Two qubits, and two modes with anisotropic and quadrature coupling

With Pauli matrices X, Y, Z and untruncated oscillators a and b, in units of a's quantum,
H = a†a + 2b†b + [(0.3X₁ + 0.15iY₁ + 0.15X₂ + 0.075iY₂)a† + h.c.] + [0.3i(Y₁ + Y₂)b† + h.c.].
Bound the ground energy E from below, by sums of squares and by constraints on the ground state's moments.

Bounds are rounded outwards (lower ones down, upper ones up). Gaps and percentages come from the printed numbers, unless stated otherwise.

H is real and commutes with Z₁Z₂(−1)^(a†a + b†b). A Ritz state with up to 6 quanta gives E ≤ −0.37744199, which is S ≈ 0.377 below the uncoupled level at 0. Dropping the squares A†A with A = 0.3X₁ + 0.15iY₁ + 0.15X₂ + 0.075iY₂ + a and 2A†A with A = 0.15i(Y₁ + Y₂) + b leaves −0.230625 + 0.09Z₁ + 0.0225Z₂ − 0.09X₁X₂ − 0.1125Y₁Y₂, so E ≥ −0.4441, a gap of 0.18 S.

Any other squares A†A may be dropped too, if what remains acts on the qubits alone. Letting A combine a, a†, b, b† and qubit operators of the same symmetry gives −0.3921, closing 78% of that gap. Further terms in A, the best pair first, with the runners-up in brackets:
Z₁Z₂a and Z₁Z₂a†: −0.3813, 94% closed (in their place, the pair with Z₁a would reach about −0.3823 and that with Y₁Y₂a −0.3863).
Z₁b and Z₁b†: −0.3789, 98% closed (in their place, the pair with Z₂b would reach about −0.3789 and that with Z₁a −0.3791).
Z₁Z₂b and Z₁Z₂b†: −0.37805, 99% closed (in their place, the pair with X₁X₂b would reach about −0.37839 and that with Z₁a −0.37853).

Allowing every A that is linear in the oscillators is the same as minimizing ⟨H⟩ over moments of degree 2 with all ⟨A†A⟩ ≥ 0, and gives −0.37760. An eigenstate also has ⟨[H, O]⟩ = 0, which that optimum violates. Of the most violated cases, these four gain most, with shares from unrounded bounds:
[H, X₁Z₂a] = −0.3Z₂ − 0.075X₁X₂ − 0.15iX₁Y₂ + 0.15Z₁Z₂ − X₁Z₂a + 0.15(X₁X₂a² − X₁X₂a†a) − 0.3i(X₁Y₂a² + X₁Y₂a†a) − 0.3(Z₁Z₂a² − Z₁Z₂a†a) + 0.6(X₁X₂ab − X₁X₂b†a − Z₁Z₂ab + Z₁Z₂b†a) has the mean 0.0064. Imposed alone, it closes 13% of what is left.
[H, iY₁a] = 0.15 − 0.3Z₁ − 0.15iY₁X₂ + 0.075Y₁Y₂ − iY₁a − 0.6(Z₁a² + Z₁a†a) has the mean 0.0065. Imposed alone, it closes 11% of what is left.
[H, X₁a] = −0.3 + 0.15Z₁ − 0.15X₁X₂ − 0.075iX₁Y₂ − X₁a − 0.3(Z₁a² − Z₁a†a) − 0.6(Z₁ab − Z₁b†a) has the mean 0.0049. Imposed alone, it closes 9.9% of what is left.
[H, iY₂a] = 0.075 − 0.15Z₂ − 0.3iX₁Y₂ + 0.15Y₁Y₂ − iY₂a − 0.3(Z₂a² + Z₂a†a) has the mean −0.0045. Imposed alone, it closes 8.4% of what is left.
A ground state has ⟨O†[H, O]⟩ ≥ 0 as well, since O cannot lower its energy. The cases that limit the fourth moments are
O = a²: ⟨0.6X₁a†²a + 0.3iY₁a†²a + 0.3X₂a†²a + 0.15iY₂a†²a + 2a†²a²⟩ ≤ 0.
O = ab: ⟨0.3i(Y₁a†b†a + Y₂a†b†a) + 0.3X₁a†b†b + 0.15iY₁a†b†b + 0.15X₂a†b†b + 0.075iY₂a†b†b + 3a†b†ab⟩ ≤ 0.
O = b²: ⟨0.6i(Y₁b†²b + Y₂b†²b) + 4b†²b²⟩ ≤ 0.

In the table O runs over the products whose commutator fits the degree, and ⟨Oᵢ†[H, Oⱼ]⟩ is a positive matrix.
constraints | moments | lower bound | gap/S | time
degree 2: squares | 65 | −0.37760 | 4.2e-4 | 20 ms
and [H, O] | 65 | −0.377529 | 2.3e-4 | 30 ms
and O†[H, O] | 65 | −0.377529 | 2.3e-4 | 50 ms
degree 4: squares alone | 291 | −0.37760 | 4.2e-4 | 0.3 s
and O†[H, O] for O = a², ab, b² | 291 | −0.37744225 | 6.9e-7 | 0.2 s
and [H, O] | 291 | −0.37744212 | 3.4e-7 | 0.3 s
and O†[H, O] | 291 | −0.37744200 | 2.7e-8 | 1 s
Squares of degree 4 alone gain nothing, as their quartic terms cannot cancel. The solver's residuals are bounded with the ground state's ‖aᵏψ‖ ≤ 0.675ᵏ and ‖bᵏψ‖ ≤ 0.3ᵏ, which follow from taking those powers for O. Maximizing ⟨H⟩ under the last row's constraints gives E ≤ −0.3774374 with no trial state.

With ⟨H⟩ held below the Ritz bound, the sixth row encloses these moments of the equal mixture of ground states:
moment | first row's optimum (uncertified) | proved
⟨X₁a⟩ | −0.356 | [−0.3543, −0.3542]
⟨iY₁a⟩ | 0.179 | [0.1810, 0.1812]
⟨X₂a⟩ | −0.305 | [−0.3053, −0.3052]
⟨iY₂a⟩ | 0.100 | [0.0968, 0.0969]
⟨iY₁b⟩ | 0.239 | [0.2391, 0.2392]
⟨iY₂b⟩ | 0.250 | [0.2494, 0.2495]
⟨a²⟩ | 0.118 | [0.1176, 0.1177]
⟨a†a⟩ | 0.152 | [0.1510, 0.1511]
⟨b†b⟩ | 0.069 | [0.0688, 0.0689]